Relaxation rate of a kinetically constrained spin chain

In equilibrium the sites of an infinite chain independently hold 0 or 1, with probabilities 1/4 and 3/4. Site i is redrawn at rate 1 in the surroundings 0·00, 0·10, 0·11, 1·00, 1·11 and at rate 2 in the surroundings 1·01 (the dot is site i), and is frozen otherwise. Bound the generator's gap Δ.

All bounds are rounded outwards (lower ones down, upper ones up). The percentage width comes from the printed bounds.

Minus the generator is H = Σhᵢ, where hᵢ = g(1 − average over site i), and the rate g depends on the context, which is written with a dot for that site. A site with 11 on its right is always mobile, so that string can spread to free any site, and only constants are invariant.

On 2 free sites (in parentheses) between fixed ones, the slowest blocks of H are
0(00,01,10,11)01: [[3,0,−3,0], [0,3,0,−3], [−1,0,7,−6], [0,−1,−2,3]]/4, characteristic polynomial x(x − 1)(2x² − 6x + 3), eigenvalues 0, (3 − √3)/2, 1, (3 + √3)/2
0(00,01,11)10: [[3,−3,0], [−1,4,−3], [0,−1,1]]/4, characteristic polynomial x(16x² − 32x + 13), eigenvalues 0, (4 − √3)/4, (4 + √3)/4
0(00,01,10,11)11: [[3,−3,0,0], [−1,4,0,−3], [0,0,3,−3], [0,−1,−1,2]]/4, eigenvalues 0, 1/2, 1, 3/2
1(00,01,10,11)00: [[6,−3,−3,0], [−1,1,0,0], [−1,0,4,−3], [0,0,−1,1]]/4, characteristic polynomial x(x − 1)(4x² − 8x + 1), eigenvalues 0, (2 − √3)/2, 1, (2 + √3)/2
1(00,10,11)01: [[3,−3,0], [−1,7,−6], [0,−2,2]]/4, characteristic polynomial x(8x² − 24x + 13), eigenvalues 0, (6 − √10)/4, (6 + √10)/4
1(00,01,10,11)10: [[9,−3,−6,0], [−1,4,0,−3], [−2,0,2,0], [0,−1,0,1]]/4, characteristic polynomial x(16x³ − 64x² + 59x − 8), eigenvalues 0, 0.163, 1.13, 2.71

On 3 free sites, the slowest blocks of H are
0(000,001,010,011,100,101,110,111)00: [[9,−3,−3,0,−3,0,0,0], [−1,4,0,−3,0,0,0,0], [−1,0,7,−3,0,0,−3,0], [0,−1,−1,5,0,0,0,−3], [−1,0,0,0,7,−3,−3,0], [0,0,0,0,−1,1,0,0], [0,0,−1,0,−1,0,5,−3], [0,0,0,−1,0,0,−1,2]]/4, characteristic polynomial x(x − 1)(x − 2)(256x⁵ − 1792x⁴ + 4432x³ − 4648x² + 1885x − 187), eigenvalues 0, 0.143, 0.655, 1, 1.42, …
0(000,001,010,011,100,101,110,111)10: [[6,−3,0,0,−3,0,0,0], [−1,4,0,−3,0,0,0,0], [0,0,3,0,0,0,−3,0], [0,−1,0,4,0,0,0,−3], [−1,0,0,0,10,−3,−6,0], [0,0,0,0,−1,4,0,−3], [0,0,−1,0,−2,0,3,0], [0,0,0,−1,0,−1,0,2]]/4, characteristic polynomial x(16x² − 32x + 13)(128x⁵ − 896x⁴ + 2200x³ − 2320x² + 981x − 96), eigenvalues 0, 0.137, (4 − √3)/4, 0.883, 1.14, …

Upper bounds. A test function Σₓe^(ikx)uₓ gives Δ ≤ f/S, its Dirichlet form over its variance, per site. Below, [w] is 1 where the string w occurs and 0 elsewhere. For u = [010101] at k = π, f sums probability × rate × |change|² over one direction of each move that contributes: 00(1→0)10101 81/65536 × 1/4 × 1; 0010(1→0)10101 0.000232 × 1/4 × 1; 01010(1→0)00 27/65536 × 1/4 × 1; 01010(1→0)100 81/262144 × 1/4 × 1; 01010(1→0)10100 0.0000579 × 1/4 × 1; 01010(1→0)10101 0.000174 × 1/4 × 4; 01010(1→0)1011 0.000695 × 1/4 × 1; 01010(1→0)11 243/65536 × 1/4 × 1; 11010(1→0)10101 0.000521 × 1/4 × 1; 110(1→0)10101 0.00278 × 1/4 × 1; 0101(1→0)11 243/16384 × 1/4 × 1. S is the Fourier sum of the covariances at all distances, and both come from unrounded values. The best few distinct bounds from each length of string, with k the best multiple of π/2 or π/3 for each u:
u | mean | covariance at distance 0, 1, … | k | S | f | Δ ≤
[0] | 1/4 | 3/16 | 0 | 3/16 | 183/1024 | 61/64
[01] | 3/16 | 39/256, −9/256 | 0 | 21/256 | 21/256 | 1
[11] | 9/16 | 63/256, 27/256 | 0 | 117/256 | 423/1024 | 47/52
[010] | 3/64 | 183/4096, −9/4096, 27/4096 | π | 255/4096 | 3/64 | 64/85
[101] | 9/64 | 495/4096, −81/4096, 27/4096 | π | 711/4096 | 657/4096 | 73/79
[0101] | 9/256 | 0.0339, −81/65536, 351/65536, −81/65536 | π | 3249/65536 | 1179/32768 | 262/361
[01010] | 9/1024 | 0.00871, −0.0000772, 0.00157, −0.0000772, … | π | 0.012626 | 9/1024 | 0.697
[010101] | 27/4096 | 0.00655, −0.0000435, 0.00119, −0.0000435, … | π | 0.00957 | 0.00637 | 0.666
Optimizing u on 2, 3, 7, 9 sites (2, 4, 64, 256 parameters, 0.7 s) gives Δ ≤ 0.897, 0.672, 0.424, 0.386 at k = π.

Lower bounds. Let εₘ be the least nonzero level of m consecutive terms with the worst fixed boundary. Terms more than 2 apart commute, so their products are ≥ 0, and ‖h‖ ≤ 2. Squaring the block and adding its translates, as Knabe did, then gives Δ ≥ (mεₘ − 2² × 2)/(m − 2), which no length below makes positive. More flexibly, a semidefinite program makes Σᵢⱼhᵢhⱼ/(m − |i − j|) − γΣhᵢ/m + Y⊗1 − 1⊗Y ≥ 0 on the block, where Y acts on the excited states of m − 1 terms, within each class of strings that they connect. Over all translates Y cancels and only distant products are missing, so H² ≥ γH and Δ ≥ γ.
m | largest matrix | εₘ ≥ | that boundary | unknowns in Y | γ | seconds
3 | 8 | 0.1365 | 0…10 | 42 | fails (≈ −0.030) | 0.03
4 | 16 | 0.0967 | 1…10 | 210 | 0.0411 | 0.1
5 | 32 | 0.0876 | 0…10 | 930 | 0.0423 | 0.7
6 | 64 | 0.0733 | 1…10 | 3906 | 0.0424 | 16
7 | 128 | 0.0693 | 0…10 | – | not run | 0.07
8 | 256 | 0.0625 | 1…10 | – | not run | 0.3

What mattered at m = 5. Each version of that inequality is limited by a worst block state (uncertified), whose products at distance 0, 1, … add up to about the best γ, in units of its energy. With Y = 0 it has 17, 35, 22, 26, <1% of its energy on successive terms, whereas Y forces equal shares.
version | % of its energy in the leading contexts | products by distance | γ
Y = 0 | 0·10: 58, 1·01: 28, 1·11: 11, 0·00: 1, the rest: 2 | 1.280, −1.492, 0.022, 0.002, 0.0004 | none
no products beyond distance 2 | 0·10: 59, 1·01: 28, 1·11: 8, 1·00: 2, the rest: 3 | 1.2760, −1.3047, 0.0675 | 0.0388
full | 0·10: 59, 1·01: 28, 1·11: 7, 1·00: 3, the rest: 3 | 1.2803, −1.3135, 0.0731, 0.0021, 0.0003 | 0.0423

So 0.0424 ≤ Δ ≤ 0.386, a width of 89% of the upper bound.